Anisotropic chiral Rabi model: lowest level of a sector

A doublet (σz = ±1, σ₊ = σ₋† = |↑⟩⟨↓|) couples to untruncated oscillators a and b. In units of a's quantum,
H = a†a + b†b + 1.5(aσ₊ + a†σ₋) + 0.8(b†σ₊ + bσ₋).
Enclose the lowest energy E among the states that H connects to |0,0,↑⟩ (no quanta in a, none in b).

Bounds are rounded outwards (lower ones down, upper ones up). Gaps, misses and percentage errors come from the printed numbers.

bσ₋ annihilates |0,0,↑⟩, and a†σ₋ and b†σ₊ alternately generate |0,0,↑⟩, |1,0,↓⟩, |1,1,↑⟩, |2,1,↓⟩, |2,2,↑⟩, …. In this chain d(n) = ⟨n|H|n⟩ and β(n) = ⟨n−1|H|n⟩², counting sites from 0.
|j,j,↑⟩: d(2j) = j + j = 2j, β(2j) = 0.64j.
|j+1,j,↓⟩: d(2j+1) = (j+1) + j = 2j + 1, β(2j+1) = 2.25(j+1).
Thus d = 0, 1, 2, 3, 4, 5, 6, 7, … and β = 0, 2.25, 0.64, 4.5, 1.28, 6.75, 1.92, 9, ….

For any weight q > 0, a link can lower the energy by at most qψ(n)² + (β/q)ψ(n−1)², by a completed square. So H ≥ diag R, with R(n) = d(n) − q(n) − β(n+1)/q(n+1) and q(0) = 0. The weights q(2j) = 2j and q(2j+1) = 2(j+1) give
R(2j) = 2j − 2j − 1.125 = −1.125,
R(2j+1) = 2j + 1 − 2(j+1) − 0.32 = −1.32.
So R = −1.125, −1.32, −1.125, −1.32, −1.125, … and E ≥ R(1) = −1.32.

Now keep sites 0 to 5 exact. For the tail, q(2j) = 1.25j and q(2j+1) = 1.25(j+1) give
R(2j) = 2j − 1.25j − 1.8 = 0.75j − 1.8,
R(2j+1) = 2j + 1 − 1.25(j+1) − 0.512 = 0.75j − 0.762.
Beyond site 5, R(n) ≥ R(6) = 0.45 ≥ x = −1.197, so there the pivots of H − x, eliminated inwards by p(n) = d(n) − x − β(n+1)/p(n+1), are at least q(n). From q(6) = 3.75, rounding down:
p(5): 6.197 − 1.92/3.75 → 5.685
p(4): 5.197 − 6.75/5.685 → 4.009
p(3): 4.197 − 1.28/4.009 → 3.877
p(2): 3.197 − 4.5/3.877 → 2.036
p(1): 2.197 − 0.64/2.036 → 1.882
p(0): 1.197 − 2.25/1.882 → 0.001
All are positive, so E ≥ −1.197. The state ψ = (50, −40, 16, −9, 2, −1) has Σψ² = 4442 and Σdψ² = 1600 + 512 + 243 + 16 + 5 = 2376, and the links subtract 2(2000√2.25 + 640√0.64 + 144√4.5 + 18√1.28 + 2√6.75) ≥ 7686, so ⟨H⟩ ≤ (2376 − 7686)/4442 ≤ −1.195.

The coupling lowers the level by S = d(0) − E ≈ 1.20. Each row is a separate certificate, whose pivots keep more digits than the worked ones.
last site kept | lower (pivots) | upper (chain cut there) | gap/S | time
1 | −1.28 | −1.08 | 0.17 | 3 ms
2 | −1.247 | −1.153 | 0.078 | 3 ms
4 | −1.1969 | −1.1947 | 0.0018 | 3 ms
5 | −1.19591 | −1.19577 | 1.2e-4 | 4 ms
7 | −1.19585319 | −1.19585221 | 8.2e-7 | 4 ms
9 | −1.1958528044 | −1.1958527999 | 3.8e-9 | 5 ms

The bound −1.32 misses by 10% of S, of which 97.9% is ⟨R⟩ − R(1) and 2.1% the dropped squares. Uncertified, ⟨a†a⟩ ≈ 0.452, ⟨b†b⟩ ≈ 0.0753 and ⟨σz⟩ ≈ 0.246.

Second-order perturbation theory about site 0 gives 0 − 2.25/1 ≈ −2.250, which is too low by 88% of S. Fourth order adds (2.25/1²)(2.25/1 − 0.64/2) ≈ 4.343, and the sum, 2.093, is too high by 274% of S.

With the couplings scaled by λ, new round weights, and the miss and S taken from each row's upper bound:
λ | bound from the least R | E | its miss/S
0.25 | −0.1875 | [−0.1270, −0.1269] | 48%
0.5 | −0.4500 | [−0.4191, −0.4190] | 7.4%
1.5 | −3.38 | [−2.15, −2.14] | 58%
2 | −4.50 | [−3.33, −3.32] | 36%
3 | −13.50 | [−6.63, −6.62] | 104%